Weighted Anderson clusters for the spin-½ Heisenberg chain of linked isosceles triangles

Each cell n ∈ ℤ has spins aₙ, bₙ and cₙ of length ½ (ħ = 1), and

H = Σₙ [aₙ·bₙ + bₙ·cₙ + 0.5 aₙ·cₙ + 0.75 cₙ·aₙ₊₁].

Bound the ground-state energy per cell, e, by sharing each coupling among its copies in a finite cluster, equally and then optimally.

Gaps come from the printed, rounded bounds.

If the translates of K add up to H, then e is at least K's lowest level. All bounds are verified and rounded outwards. On the consecutive sites a₁, b₁, c₁, a₂ (written a₁…a₂), equal shares give

K = a₁·b₁ + b₁·c₁ + (1/2) a₁·c₁ + (3/4) c₁·a₂.

For total spin 0, with a₁ + b₁ of length 0 or 1, the matrix is [[−21/16, √3/8], [√3/8, −5/16]]. The sectors of K begin at −(13 + 2√19)/16 ≈ −1.3574 for total spin 0 (2 multiplets), −0.840 for 1 (3) and 0.8125 for 2 (1). So e ≥ −1.358.

On a₁…b₂, equal shares give

K = (1/2) (a₁·b₁ + a₂·b₂ + a₁·c₁) + b₁·c₁ + (3/4) c₁·a₂.

The sectors of K begin at −1.2235 for total spin ½ (5 multiplets), −0.775 for 3/2 (4) and 0.8125 for 5/2 (1). So e ≥ −1.224.

The lowest multiplet has ⟨a₁·b₁⟩ = −0.12 and ⟨a₂·b₂⟩ = −0.65. To first order, moving part of a positive coupling to a copy with a higher mean raises the level. Optimizing and rounding gives

K = 0.6 a₁·b₁ + 0.4 a₂·b₂ + b₁·c₁ + 0.5 a₁·c₁ + 0.75 c₁·a₂.

The sectors of K begin at −1.1872 for total spin ½, −0.776 for 3/2 and 0.8125 for 5/2. So e ≥ −1.188.

Matrix-product states of bond dimension χ give e ≤ −1.094 (χ = 2), −1.128 (χ = 4), −1.1316 (χ = 8), −1.1321 (χ = 16) and −1.1322 (χ = 32 to 48). For 13 of the 30 clusters tried, picked by their results, the table has the lower bound with equal shares, that level's total spin, and the bound with optimized shares. A gap is the distance to −1.1322 as a fraction of |e| ≈ 1.1322.

cluster | spins | states | equal shares | total spin | gap | optimized | gap | time
a₁…a₂ | 4 | 16 | −1.358 | 0 | 20% | −1.358 | 20% | 0.01 s
c₁…a₃ | 5 | 32 | −1.185 | ½ | 4.7% | −1.185 | 4.7% | 0.01 s
a₁…c₂ | 6 | 64 | −1.340 | 0 | 18% | −1.185 | 4.7% | 0.02 s
a₁…a₃ | 7 | 128 | −1.199 | ½ | 5.9% | −1.162 | 2.6% | 0.05 s
a₁…b₃ | 8 | 256 | −1.234 | 0 | 9.0% | −1.162 | 2.6% | 0.08 s
b₁…a₄ | 9 | 512 | −1.254 | ½ | 11% | −1.151 | 1.7% | 0.1 s
a₁…a₄ | 10 | 1024 | −1.204 | 0 | 6.3% | −1.151 | 1.7% | 0.2 s
b₁…b₄ | 10 | 1024 | −1.247 | 0 | 10% | −1.151 | 1.7% | 0.2 s
c₁…c₄ | 10 | 1024 | −1.204 | 0 | 6.3% | −1.151 | 1.7% | 0.2 s
c₁…a₅ | 11 | 2048 | −1.170 | ½ | 3.3% | −1.146 | 1.2% | 0.2 s
a₁…c₄ | 12 | 4096 | −1.204 | 0 | 6.3% | −1.145 | 1.1% | 0.9 s
a₁…a₅ | 13 | 8192 | −1.173 | ½ | 3.6% | −1.1417 | 0.84% | 0.7 s
a₁…b₅ | 14 | 16384 | −1.190 | 0 | 5.1% | −1.1416 | 0.83% | 3 s

So −1.1416 ≤ e ≤ −1.1322. The lower bound comes from the row a₁…b₅, by a separate certificate that is not printed. Optimized, a₁…a₃ already beats the −1.170 of eleven spins with equal shares. On c₁…a₅ optimizing gains 0.024. With the rest kept equal, reweighting aₙ·bₙ and bₙ·cₙ alone recovers 34% of the unrounded gain; aₙ·cₙ alone, 7%; cₙ·aₙ₊₁ alone, 75% (separate gains need not add up).

On a₁…b₅, the rounded shares below, listed from left to right, prove e ≥ −1.1421. This cluster's −1.1416 in the table above uses the shares before rounding. At the optimum, some state of the lowest level gives all copies of a term one mean. The means are uncertified.

term | copies' means at equal shares | new shares | common mean at the optimum | trial state
aₙ·bₙ | −0.67, −0.20, −0.55, −0.18, −0.68 | 0.02, 0.23, 0.43, 0.29, 0.03 | −0.443 | −0.438
bₙ·cₙ | −0.27, −0.61, −0.32, −0.66 | 0.05, 0.3, 0.43, 0.22 | −0.443 | −0.438
aₙ·cₙ | 0.19, 0.10, 0.16, 0.11 | 0.02, 0.14, 0.21, 0.13 | 0.164 | 0.158
cₙ·aₙ₊₁ | −0.64, −0.33, −0.61, −0.24 | 0.09, 0.29, 0.29, 0.08 | −0.450 | −0.447

Periodic rings have the uncertified energies per cell −1.0889 for 3 cells (above [−1.1416, −1.1322]), −1.1448 for 4 (below) and −1.1164 for 5 (above).

With coupling J on cₙ·aₙ₊₁, the cluster a₁…b₂ has these rounded best shares. The upper bounds use χ ≤ 16.

J | equal-share bound | shares of aₙ·bₙ | e ≥ | e ≤
0.375 | −1.147 | 0.75, 0.25 | −1.021 | −0.981
1.125 | −1.374 | 0.52, 0.48 | −1.373 | −1.313
1.5 | −1.594 | 0.42, 0.58 | −1.579 | −1.516
2.25 | −2.114 | 0.25, 0.75 | −2.039 | −1.972